Two-electron density-matrix bounds for BS₂ with B–S1 at 2 Å, (9e, 8o)

The model geometry is linear, with these bond lengths in Å: each B–S 1.67. From there B–S1 is set to 2 Å, the pieces moving rigidly. H is the Coulomb Hamiltonian of 9 electrons in the 8 natural orbitals of a ²B₁ CASSCF/cc-pVDZ solution, with 14 inner orbitals (10 a₁, 2 b₁, 2 b₂) kept full. This finite model is defined by its integrals in double precision, and its lower bounds say nothing about the continuum.

Orbitals (C2v labels; main atomic weights):
1 (b₂): S1 3pπ
2 (a₁): σ(B–S1); S1 3p 60%, B 2s 20%
3 (b₂): π(B–S2); S2 3p 77%, B 2p 22%
4 (b₁): π(B–S2); S2 3p 67%, B 2p 30%
5 (b₁): S1 3pπ
6 (b₁): π*(B–S2); B 2p 68%, S2 3p 25%
7 (b₂): π*(B–S); B 2p 70%, S2 3p 22%
8 (a₁): σ*(B–S1); S1 3p 37%, B 2s 30%, B 2p 21%

The determinant Φ with occupations |22221000⟩ and unpaired spins up lies at −819.7484 hartree. E is H's lowest doublet eigenvalue, in millihartree (mEh) from there, and −E will be called the correlation energy. How closely does each positivity condition bound E, and what does it forbid?

Energy bounds are rounded outwards (lower ones down, upper ones up). The gaps and percentages that follow come from the printed numbers, and are rounded down where marked ≥.

⟨H⟩ is linear in the one- and two-electron density matrices (the moments), so its minimum under conditions that every state obeys is a lower bound, here certified in interval arithmetic. The minimizing moments are called the optimum. With annihilators a, occupations n = a†a and their total N, ⟨B†B⟩ ≥ 0 for any linear combination B of monomials aa (D), a†a† (Q) or a†a (G). For aaa (T1) or a†aa (T2), the three-electron terms cancel in ⟨B†B + BB†⟩ ≥ 0. With S_z = S = 1/2, the sum rules are ⟨X(N↑ − 5)⟩ = ⟨X(N↓ − 4)⟩ = ⟨XS₊⟩ = 0 for X = 1 or a†a. They fix 10 ↑↑, 20 ↑↓ and 6 ↓↓ electron pairs, and 3, 12 and 6 hole pairs. The 840 distinct moments fill blocks of these sizes.
operators | A₁ | A₂ | B₁ | B₂
D, Q, ΔS_z = 0 | 22 | 18 | 12 | 12
D, Q, ΔS_z = ±1 | 7 | 9 | 6 | 6
G, ΔS_z = 0 | 44 | 36 | 24 | 24
G, ΔS_z = ±1 | 22 | 18 | 12 | 12
T1, ΔS_z = ±1/2 | 50 | 54 | 60 | 60
T1, ΔS_z = ±3/2 | 12 | 18 | 13 | 13
T2, ΔS_z = ±1/2 | 166 | 162 | 204 | 204
T2, ΔS_z = ±3/2 | 50 | 54 | 60 | 60

H couples Φ by V = 124 mEh to a function with occupations |22111110⟩ that lies Δ = 791 above it, so those two alone reach about Δ/2 − √(V² + Δ²/4) = −19. Full CI (602 ²B₁ functions) gives a state Ψ with the leading weights |22221000⟩ 0.914, |22111110⟩ 0.017, |22201200⟩ 0.013, |20221002⟩ 0.012, |22021020⟩ 0.0090, |22211100⟩ 0.0059 and occupations 1.988, 1.960, 1.955, 1.930, 1.008, 0.063, 0.057, 0.040. Another doublet lies only about 2.3 mEh higher, so an optimum may resemble a mixture of states more than Ψ. Ψ proves E ≤ −73.234 and is numerically exact, so a lower bound's gap to that is its own slack. Among cheaper upper bounds, CISD (75 functions) gives −66.9, CISDT (253 functions) gives −70.7 and CISDTQ (469 functions) gives −73.061, with excitations counted by orbital occupations.

In the ladder, Pauli caps each spin orbital at one electron. An eigenvalue is the least value of a condition's mean square over B with coefficients of norm 1, and the last column has those below −10⁻⁵ of the next two conditions, at each optimum.
conditions | E ≥ | gap | gap over −E | seconds | eigenvalues
D | −4254 | 4180.766 | 5709% | 0.3 | Q −3.5, G −16
D+Pauli | −3653 | 3579.766 | 4888% | 0.4 | Q −1.0, G −6.4
DQ | −668 | 594.766 | 812% | 0.4 | G −2.0, T1 −0.47
DG | −95.1 | 21.866 | 30% | 0.6 | Q −0.061, T1 −0.064
DQG | −87.29 | 14.056 | 19% | 0.7 | T1 −0.021, T2 −0.021
DQG+T1 | −80.51 | 7.276 | 9.9% | 1.3 | T2 −0.0082
DQG+T2 | −74.176 | 0.942 | 1.3% | 7.5 | T1 −0.00028
DQG+T1+T2 | −74.173 | 0.939 | 1.3% | 6.9 | –

D alone lets orbital 2 [σ(B–S1)] hold 3.83 electrons, and Pauli closes 14% of the D gap.

The D+Pauli optimum violates Q, for example on orbitals 4 [π(B–S2)] and 5 [S1 3pπ]. For B = a†₄↑a†₅↑, B†B = (1−n₄↑)(1−n₅↑) = 1 − n₄↑ − n₅↑ + n₄↑n₅↑ has the rounded mean 0.000 in Ψ, but −0.933 in that optimum. In all, Q closes 83% of the D+Pauli gap. Imposing this inequality alone gains next to nothing. All of Q on these 2 orbitals gives E ≥ −3426, or 7.6% of the gain from Q.

The DQ optimum violates G, for example on orbitals 1 [S1 3pπ] and 6 [π*(B–S2)]. For B = a†₁↑a₆↓, B†B = (1−n₁↑)n₆↓ = n₆↓ − n₁↑n₆↓ has the rounded mean 0.000 in Ψ, but −0.529 in that optimum. In all, G closes 98% of the DQ gap. Imposing this inequality alone gives E ≥ −666, or 0.3% of the gain from G. All of G on these 2 orbitals gives E ≥ −660, or 1.4% of that gain.

The DG optimum violates Q, for example on orbitals 1 [S1 3pπ], 3, 4 [π(B–S2)] and 5 [S1 3pπ]. Take B₁ = a†₁↓a†₅↓ and B₂ = a†₃↓a†₄↓.
rounded mean of | Ψ | DG
B₁†B₁ = (1−n₁↓)(1−n₅↓) = 1 − n₁↓ − n₅↓ + n₁↓n₅↓ | 0.004 | 0.001
B₂†B₂ = (1−n₃↓)(1−n₄↓) = 1 − n₃↓ − n₄↓ + n₃↓n₄↓ | 0.006 | −0.002
B₁†B₂ = a₅↓a₁↓a†₃↓a†₄↓ = a†₃↓a†₄↓a₅↓a₁↓ | 0.000 | 0.050
The last column's −0.002 for B₂ is already impossible, and the cross term makes it worse. For B = B₁ − B₂, ⟨B†B⟩ = 0.001 − 0.002 − 2×0.050 = −0.101, against 0.010 in Ψ. In all, Q closes 36% of the DG gap. Imposing this 2×2 block alone gives E ≥ −94.9, or 2.6% of the gain from Q. All of Q on these 4 orbitals gives E ≥ −93.9, or 15% of that gain.

The DQG optimum violates T1, for example on orbitals 1 [S1 3pπ], 3 [π(B–S2)] and 7 [π*(B–S)]. For B = a₇↓a₃↓a₁↓ (braces are anticommutators), {B†, B} = n₁↓n₃↓n₇↓ + (1−n₁↓)(1−n₃↓)(1−n₇↓) = 1 − n₁↓ − n₃↓ − n₇↓ + n₁↓n₃↓ + n₁↓n₇↓ + n₃↓n₇↓ has the mean 0.001 in Ψ, but −0.020 in that optimum. In all, T1 closes 48% of the DQG gap. Imposing this inequality alone gives E ≥ −87.08, or 3.1% of the gain from T1. All of T1 on these 3 orbitals gives E ≥ −86.88, or 6.0% of that gain.

The DQG optimum violates T2, for example on orbitals 1 [S1 3pπ], 3, 4 [π(B–S2)], 6 [π*(B–S2)] and 7 [π*(B–S)]. Take B₁ = a†₄↑a₃↓a₁↓ and B₂ = a†₆↑a₇↓a₁↓.
rounded mean of | Ψ | DQG
{B₁†, B₁} = n₁↓n₃↓(1−n₄↑) + (1−n₁↓)(1−n₃↓)n₄↑ = n₄↑ + n₁↓n₃↓ − n₁↓n₄↑ − n₃↓n₄↑ | 0.021 | 0.020
{B₂†, B₂} = n₁↓(1−n₆↑)n₇↓ + (1−n₁↓)n₆↑(1−n₇↓) | 0.016 | −0.003
{B₁†, B₂} = [n₁↓ + (1−n₁↓)]a†₃↓a†₆↑a₇↓a₄↑ = a†₃↓a†₆↑a₇↓a₄↑ | −0.014 | −0.016
The last column's −0.003 for B₂ is already impossible, and the cross term makes it worse. For B = B₁ + B₂, ⟨B†B + BB†⟩ = 0.020 − 0.003 − 2×0.016 = −0.015, against 0.009 in Ψ. In all, T2 closes 93% of the DQG gap. Imposing this 2×2 block alone gives E ≥ −87.18, or 0.8% of the gain from T2. All of T2 on these 5 orbitals gives E ≥ −85.97, or 10% of that gain.

The DQG+T1 optimum violates T2, for example on orbitals 2 [σ(B–S1)], 3 [π(B–S2)], 5 [S1 3pπ], 7 [π*(B–S)] and 8 [σ*(B–S1)]. Take B₁ = a†₅↓a₅↑a₂↑, B₂ = a†₃↓a₇↑a₂↑ and B₃ = a†₂↓a₈↑a₂↑.
rounded mean of | Ψ | DQG+T1
{B₁†, B₁} = n₂↑n₅↑(1−n₅↓) + (1−n₂↑)(1−n₅↑)n₅↓ = n₅↓ + n₂↑n₅↑ − n₂↑n₅↓ − n₅↑n₅↓ | 0.9631 | 0.7101
{B₂†, B₂} = n₂↑(1−n₃↓)n₇↑ + (1−n₂↑)n₃↓(1−n₇↑) | 0.0273 | 0.0315
{B₃†, B₃} = n₂↑(1−n₂↓)n₈↑ + (1−n₂↑)n₂↓(1−n₈↑) | 0.0028 | 0.0017
{B₁†, B₂} = −[n₂↑ + (1−n₂↑)]a†₃↓a†₅↑a₇↑a₅↓ = −a†₃↓a†₅↑a₇↑a₅↓ | 0.0048 | 0.0031
{B₁†, B₃} = −[n₂↑ + (1−n₂↑)]a†₂↓a†₅↑a₈↑a₅↓ = −a†₂↓a†₅↑a₈↑a₅↓ | 0.0330 | 0.0295
{B₂†, B₃} = −[n₂↑ + (1−n₂↑)]a†₂↓a†₇↑a₈↑a₃↓ = −a†₂↓a†₇↑a₈↑a₃↓ | 0.0042 | 0.0059
For B = B₁ + 3B₂ − 17B₃, the last column gives ⟨B†B + BB†⟩ = 0.7101 + 9×0.0315 + 289×0.0017 + 6×0.0031 − 34×0.0295 − 102×0.0059 = −0.1013, against 0.4964 in Ψ. In all, T2 closes 87% of the DQG+T1 gap. Imposing this 3×3 block alone gains next to nothing. All of T2 on these 5 orbitals gives E ≥ −80.44, or 1.1% of the gain from T2.

The optima's moments, here and above, are uncertified. In this selection, n with no arrow counts both spins, and S is an orbital's spin.
rounded mean of | Ψ | DQG+T1+T2 | DQG+T1 | DQG | DQ
n₁ | 1.988 | 1.934 | 1.749 | 1.651 | 1.153
n₂ | 1.960 | 1.958 | 1.953 | 1.946 | 1.458
n₃ | 1.955 | 1.946 | 1.915 | 1.897 | 1.316
n₄ | 1.930 | 1.928 | 1.923 | 1.921 | 1.321
n₅ | 1.008 | 1.066 | 1.269 | 1.377 | 1.158
n₆ | 0.063 | 0.065 | 0.074 | 0.081 | 0.872
n₇ | 0.057 | 0.061 | 0.069 | 0.073 | 0.864
n₈ | 0.040 | 0.042 | 0.049 | 0.054 | 0.858
a†₆↑a†₆↓a₄↓a₄↑ | −0.113 | −0.113 | −0.118 | −0.124 | −0.039
a†₈↑a†₈↓a₂↓a₂↑ | −0.110 | −0.111 | −0.112 | −0.117 | −0.067
a†₇↑a†₇↓a₃↓a₃↑ | −0.095 | −0.097 | −0.106 | −0.114 | −0.039
S₃·S₇ | −0.016 | −0.015 | −0.016 | −0.014 | 0.010
S₄·S₆ | −0.012 | −0.011 | −0.012 | −0.011 | 0.004

So −74.173 ≤ E ≤ −73.234. CISD provably holds at least 66.9/87.29 ≥ 76.6% of the correlation energy by DQG, and 66.9/74.173 ≥ 90.1% by DQG+T1+T2.